An acceptor in a cubic valence band without spin–orbit coupling under uniaxial strain

The Luttinger parameters are γ₁ = 1, γ₂ = 0.3 and γ₃ = 0.35. With spin-1 matrices J, in effective atomic units, H = 1.1p² − 0.9Σ_a p_a²J_a² − 1.05Σ_(a<b) p_ap_b(J_aJ_b + J_bJ_a) + 0.25J_z² − 1/r. Enclose E, the lowest level with F_z = L_z + J_z ≡ 0 mod 4 and odd parity, in the 3D continuum.

Bounds, including intermediate ones, are rounded outwards (lower ones down, upper ones up), and each ε up to which W ≥ 0 is proved is rounded down; even an exact value may get a small safety margin. Gaps and percentages come from the printed numbers.

The bands' inverse masses are 0.4 and 2.2 along [001], and 0.3 and 2.4 along [111]. At p = 0 the states J_z = 1, 0, −1 have energies 0.25, 0 and 0.25, so the lowest edge is E₀ = 0. The kinetic energy is ½p·Gp for a 9×9 matrix G, whose symmetric choice has eigenvalues −0.65 (×3), 1.15 (×2), 1.45 (×3) and 4.3. The momenta commute, so 0.9iε_abc J_c can be added to G_ab for free, which makes them 0.25 (×5), 0.55 (×3) and 6.1.

The kinetic energy is at least 0.1245p², and the sector's lowest Coulomb level has n = 2, so E ≥ −1/(2·0.249·2²) ≥ −0.5021. From above, the trial function r e^(−λr) with nℓ, m, spin = 2p, 0, 0 has ⟨H⟩ = 0.74λ² − 0.5λ, and λ = 0.34 gives E ≤ −0.0844.

To prove E ≥ ε, show that H − ε has no negative eigenvalue. For a share t of the kinetic energy, write H − ε = [t(p² + λ²)/2 − 1/r] + W. The bracket is diagonal in the Sturmians, which are Coulomb functions with the common exponent λ and ⟨1/r⟩ = 1. Its entries are tλn − 1, with n = radial nodes + ℓ + 1, so only the first few are negative. W is a sum of squares ‖Xψ‖². Projecting each Xψ on a few Sturmians can only lower it, and leaves a finite matrix (Bazley–Fox).

Now every square is projected on n ≤ N + 1 and ℓ ≤ max ℓ + 1. The upper bound is Rayleigh–Ritz's on n ≤ N, with its own λ, and both are checked in interval arithmetic.
N | max ℓ | functions | λ | t | lower | upper | gap/binding | seconds, given λ
2 | 1 | 3 | 1.6 | 0.23 | −0.298 | −0.117 | 0.86 | 0.07
3 | 2 | 6 | 1.4 | 0.24 | −0.258 | −0.117 | 0.67 | 0.07
4 | 3 | 14 | 1.4 | 0.22 | −0.225 | −0.198 | 0.13 | 0.08
6 | 5 | 39 | 1.4 | 0.21 | −0.2123 | −0.2070 | 0.025 | 0.09
8 | 6 | 73 | 1.4 | 0.21 | −0.21019 | −0.2082 | 0.0095 | 0.1
11 | 7 | 168 | 2 | 0.1 | −0.20940 | −0.20914 | 0.0012 | 0.2
15 | 8 | 280 | 2 | 0.1 | −0.209299 | −0.209238 | 2.9e-4 | 0.3
21 | 9 | 628 | 2.5 | 0.066 | −0.2092741 | −0.2092657 | 4.0e-5 | 0.9
The binding energy obeys 0.2092657 ≤ −E ≤ 0.2092741, and relative gaps use its lower end. The earlier lower bound falls short of the best upper one by 140% (G's least eigenvalue).

At N = 15 and ε = −0.209299, W = ½p·(G − 0.1)p + diag(0.259299, 0.009299, 0.259299).

Keeping only the lowest angular momenta, at N = 15 and the same λ, with t searched afresh:
max ℓ | its weight in ψ at N = 21 (uncertified) | lower | upper
1 | 0.7445 | −0.307 | −0.117
3 | 0.2502 | −0.2156 | −0.2056
5 | 0.0046 | −0.20972 | −0.20849

At N = 15 and λ = 2, a small t leaves more Sturmians with tλn < 1, and a large t makes W ≥ 0 fail sooner:
t | 1/(tλ) | W ≥ 0 is proved up to ε = | lower
0.01 | 50.0 | −0.0200 | none found
0.03 | 16.7 | −0.0600 | none found
0.06 | 8.33 | −0.1200 | −0.209305
0.1 | 5.00 | −0.2000 | −0.209299
0.17 | 2.94 | −0.3400 | −0.341

The best Ritz function's moments (uncertified), with the first trial's in brackets, are ⟨1/r⟩ ≈ 0.549 (0.170), ⟨r⟩ ≈ 2.45 (7.35), ⟨p²⟩ ≈ 1.65 (0.116) and ⟨J_z²⟩ ≈ 0.260 (0).

Other levels, bounded the same way:
sector | level | lower | upper | level − E ≥ | ≤
F_z ≡ 1 mod 4, even | 1 | −0.79073 | −0.78992 | −0.58147 | −0.58064
F_z ≡ 0 mod 4, even | 1 | −0.98996 | −0.98954 | −0.78070 | −0.78026
F_z ≡ 1 mod 4, odd | 1 | −0.30315 | −0.30314 | −0.09389 | −0.09386

The sector's lowest level of H + gJ_z² is concave in g, and its slope is the mean ⟨J_z²⟩. So the chords between lower bounds at ±g and E ≤ −0.2092657 enclose that mean.
g | lower at g | lower at −g | mean ≥ | ≤
0.07 | −0.1924147 | −0.2288946 | 0.240 | 0.281
0.007 | −0.2074666 | −0.2111091 | 0.2570 | 0.2634
0.0008 | −0.2090661 | −0.2094824 | 0.249 | 0.271